The ground-state spin of Cr₅V₄ as a strip of 7 edge-sharing triangles

Sites 1, 3, 7, 9 are V⁴⁺ (s = 1/2); sites 2, 4, 5, 6, 8 are Cr³⁺ (s = 3/2). H = Σ J Sᵢ·Sⱼ over 15 bonds (model values, cm⁻¹):
J = 100 on 1–3, 7–9
J = 20 on 2–4, 4–6, 6–8
J = 12 on 4–5, 5–6
J = 10 on 1–2, 2–3, 3–4, 3–5, 5–7, 6–7, 7–8, 8–9
Without diagonalizing, which total spin from 1/2 to 19/2 has the least energy E(S)? M is the total Sᶻ.

Bounds are rounded outwards (lower ones down, upper ones up). Differences and the percentage come from the printed bounds.

Lieb–Mattis fails on the loop 1–2–3–1, with its 3 antiferromagnetic bonds. A best collinear state turns 2, 3, 6, 7 down and frustrates 2–3, 4–5, 6–7, 8–9, for an energy −299 + 2×49.5 = −200 and |M| = 3/2.

S(A) sums the spins on the sites A, and a ⊗ b → c gives the sizes of two spins and of their sum. In a coupled state Sᵢ acts as gᵢS(A) (projection theorem), with g = 1 at first. Joining A to B adds the energy K times the product S(A)·S(B), where K = Σ J gᵢgⱼ over the bonds between them:
  Align S(2,6) to 3: g = 1/2.
  Align S(4,8) to 3: g = 1/2.
  S₇ with S₉, 1/2 ⊗ 1/2 → 0: product (0 − 0.75 − 0.75)/2 = −0.75, K = 100, energy −75.
  S(2,6) with S(4,8), 3 ⊗ 3 → 0: product (0 − 12 − 12)/2 = −12, K = 3×20×(1/2)×(1/2) = 15, energy −180.
  S₁ with S₃, 1/2 ⊗ 1/2 → 0: product (0 − 0.75 − 0.75)/2 = −0.75, K = 100, energy −75.
So min E ≤ −2×75 − 180 = −330, with S = 3/2 carried by S₅. A matrix-product state certifies E(3/2) ≤ −345.86. Any sector with a lower bound above that is out.

Split H − 55M into solvable pieces, whose minima add up to a lower bound. M′ is a piece's own M:
  10 S₁·S₂ − 20M′ is least at 1/2 ⊗ 3/2 → 1: 10×(−1.25) − 20×1 = −32.5; likewise S₈·S₉
  92.5 S₁·S₃ − 22.5M′ is least at 1/2 ⊗ 1/2 → 0: 92.5×(−0.75) − 22.5×0 = −69.375; likewise S₇·S₉
  10 S₂·S₄ − 20M′ is least at 3/2 ⊗ 3/2 → 1: 10×(−2.75) − 20×1 = −47.5; likewise S₆·S₈
  2.5 S₃·S₅ − 5M′ is least at 1/2 ⊗ 3/2 → 1: 2.5×(−1.25) − 5×1 = −8.125; likewise S₅·S₇
  8 S₄·S₆ is least at 3/2 ⊗ 3/2 → 0: 8×(−3.75) = −30
  7.5 S₃·S(1,5) − 12.5M′ is least at 1/2 ⊗ 2 → 3/2: 7.5×(−1.5) − 12.5×(3/2) = −30; likewise S₇·S(5,9)
  5 S(2,3,4)² − 15M′ is least at spin 1/2: 5×0.75 − 15×(1/2) = −3.75; likewise S(6,7,8)²
  6 S(4,5,6)² − 20M′ is least at spin 3/2: 6×3.75 − 20×(3/2) = −7.5
Bonds in several pieces get their full J: 92.5 + 7.5 = 100 on 1–3; 2×10 = 20 on 2–4; 7.5 + 2.5 = 10 on 3–5; 12 + 8 = 20 on 4–6 (and bonds equivalent by symmetry). The pieces' fields total 22.5 + 20 + 12.5 = 55 on 1, 9; 2×20 + 15 = 55 on 2, 4, 6, 8; 22.5 + 15 + 12.5 + 5 = 55 on 3, 7; 20 + 2×12.5 + 2×5 = 55 on 5. Subtract the squares' s(s+1) terms, 150. The sum is −2×32.5 − 2×69.375 − 2×47.5 − 2×8.125 − 30 − 2×30 − 2×3.75 − 7.5 − 150 = −570, so at M = S, E(S) ≥ −570 + 55S. That reaches −345.86 at S ≈ 4.08, and excludes S ≥ 9/2.

A moment bound minimizes ⟨H⟩ requiring only ⟨O†O⟩ ≥ 0 for spin polynomials O of a given degree (at degree 3, scalars and vectors on connected sites), and that S² acts as S(S+1) in the moments used. Optimality adds two facts about a sector's lowest state: ⟨[H, Sᵢ·Sⱼ×Sₖ]⟩ = 0, and ⟨[O, [H, O]]⟩ ≥ 0 for O = Σ c Sᵢ·Sⱼ. Certified bounds on E(S) (costs are for S = 3/2), with a dash where one wasn't run:
S | multiplets | degree 1 (20 moments, <0.1 s) ≥ | degree 2 (296, 0.2 s) ≥ | + optimality (296, 0.3 s) ≥ | + degree 3 (1279, 2 s) ≥ | trial ≤
1/2 | 272 | −427.27 | −339.39 | −339.13 | −338.23 | −338.15
3/2 | 458 | −431.52 | −348.96 | −348.19 | −346.04 | −345.86
5/2 | 512 | −424.17 | −338.03 | −337.87 | −336.20 | −336.03
7/2 | 448 | −403.64 | −309.17 | – | – | –
The spins not listed are already excluded.

Degree 1 removes none; degree 2 removes S = 1/2, 5/2 and 7/2. E(3/2) is enclosed to 0.18 cm⁻¹ (0.052% of 345.86). So the ground state has S = 3/2, as the collinear state suggests. The lowest level of another spin lies between −338.23 + 345.86 = 7.63 and −338.15 + 346.04 = 7.89 cm⁻¹ higher.

Uncertified mean ⟨Sᶻᵢ⟩ at M = S = 3/2 in the last relaxation (trial state in brackets): 0.06 (0.06) on {1,9}, 0.36 (0.35) on {2,8}, −0.06 (−0.06) on {3,7}, −0.31 (−0.30) on {4,6}, 1.40 (1.40) on {5}.